How much charge puts ON¹⁴⁺'s 4fφ level at −4.5?

An electron in ℝ³ has H = −½Δ − λ(8/r_A + 7/r_B) in atomic units, with A and B fixed 1 apart. 4fφ is the lowest level with axial angular momentum 3. We enclose the coupling λ at which its energy is −4.5.

Bounds are rounded outwards (lower ones down, upper ones up), and the denominator ⟨P·WP⟩ is rounded down. Gaps come from the printed bounds.

Put ξ = r_A+r_B, η = r_B−r_A and ψ = (x+iy)³e^(−1.5ξ)P(ξ,η), with AB along z. Times 2r_Ar_B, the equation becomes LP = λWP, with W = 15ξ + η ≥ 14 and
LP = −(ξ²−1)(P_ξξ − 3P_ξ) − 8ξ(P_ξ − 1.5P) − (1−η²)(P_ηη − 2.25P) + 8ηP_η.
L is symmetric for the weight [(ξ²−1)(1−η²)]³e^(−3ξ), under which ξ and η are independent, with ⟨ξ⟩ = 392/141, ⟨ξ²⟩ = 3559/423, ⟨ξ³⟩ = 3904/141, ⟨ξ⁴⟩ = 41815/423, ⟨η²⟩ = 1/9, ⟨η⁴⟩ = 1/33, ⟨η⁶⟩ = 5/429 and ⟨η⁸⟩ = 7/1287.

λ is the lowest eigenvalue of this problem, and Temple's bound needs a floor ρ under the second. The values of 1/λ are the eigenvalues of the attraction relative to −½Δ + 4.5. For one charge Z they are (1/3)Z times 1/4 (once), 1/5, 1/6, …, from hydrogen's levels at m = 3. By Weyl's inequality, the sum's second is at most A's second plus B's first. So 1/λ₂ ≤ (8/3)(1/5) + (7/3)(1/4), and ρ = 60/67 will do. Adding the two top ones already gives λ ≥ 4/5.

L acts as
L(1) = 2.25 + 12ξ − 2.25η²,
L(ξ) = −3 − 5.75ξ + 15ξ² − 2.25ξη²,
L(η²) = −2 + 20.25η² + 12ξη² − 2.25η⁴,
L(η) = 10.25η + 12ξη − 2.25η³,
so P = 11 + ξ + η + 2η² has LP = 17.75 + 126.25ξ + 10.25η + 15ξ² + 12ξη + 15.75η² + 21.75ξη² − 2.25η³ − 4.5η⁴ and WP = 165ξ + 11η + 15ξ² + 16ξη + η² + 30ξη² + 2η³.
Then ⟨P·LP⟩/⟨P·WP⟩ ≈ 7207.087/8510.641, the mean, is between 0.84683 and 0.84684, so λ ≤ 0.84684. The residual f = LP − 0.85WP is
17.75 − 14ξ + 0.9η + 2.25ξ² − 1.6ξη + 14.9η² − 3.75ξη² − 3.95η³ − 4.5η⁴.
Averaged over η, f² is about 374.325 − 557.259ξ + 295.089ξ² − 64.8750ξ³ + 5.06250ξ⁴, and its exact coefficients give ⟨f²⟩ ≤ 12.1. The variance is at most ⟨f²/W⟩/⟨P·WP⟩, and W ≥ 14 puts that under 12.1/(14×8510.641) ≤ 0.000102. Temple's bound, mean − variance/(ρ − mean), is λ ≥ 0.84683 − 0.000102/(60/67 − 0.84684) ≥ 0.8447.

Goerisch's device recovers what W ≥ 14 wastes: for any polynomial w, ⟨f²/W⟩ ≤ 2⟨fw⟩ − ⟨Ww²⟩ + ⟨(f−Ww)²⟩/14. From 0.865 at w = 0, the best w of degrees (0,1) in ξ and η gives 0.568 (λ ≥ 0.84545), (1,2) gives 0.442 (λ ≥ 0.84576), (1,4) gives 0.439 (λ ≥ 0.84577), (2,6) gives 0.296 (λ ≥ 0.84611) and (4,8) gives 0.266 (λ ≥ 0.84618).

At w = 0, dropping any term but the 11 from 11 + ξ + η + 2η² leaves [0.832, 0.848] without ξ, [0.8417, 0.8470] without 2η² and [0.8425, 0.8471] without η.

Lehmann's method maximizes Temple's bound over all P of given degrees in ξ and η, still with ρ = 60/67. The small w has the same degrees as P, and the large w, which the gap refers to, one more in ξ and two more in η. Each row raises whichever degree turns out to help more.
degrees | λ ≥ (small w) | λ ≥ (large w) | λ ≤ | gap/λ | time
(0,0) | 0.8305 | 0.8404 | 0.8480 | 0.90% | 1 ms
(1,0) | 0.8406 | 0.8447 | 0.8472 | 0.30% | 2 ms
(1,1) | 0.8429 | 0.8453 | 0.8470 | 0.20% | 4 ms
(1,2) | 0.84609 | 0.84643 | 0.84680 | 0.044% | 7 ms
(2,2) | 0.846667 | 0.846717 | 0.846769 | 0.0061% | 20 ms
(3,2) | 0.846735 | 0.846752 | 0.846767 | 0.0018% | 30 ms
(4,2) | 0.8467461 | 0.8467584 | 0.8467661 | 0.00091% | 40 ms
(4,3) | 0.8467609 | 0.8467634 | 0.8467658 | 0.00028% | 70 ms
(5,3) | 0.8467628 | 0.8467645 | 0.8467657 | 0.00014% | 0.1 s

By scaling, charges 8 and 7 at the distance λ have the energy (−4.5)/λ². By the virial theorem, distance times energy falls as they part, so ON¹⁴⁺ at 1 has 4fφ below (−4.5)/0.846766 ≤ −5.314.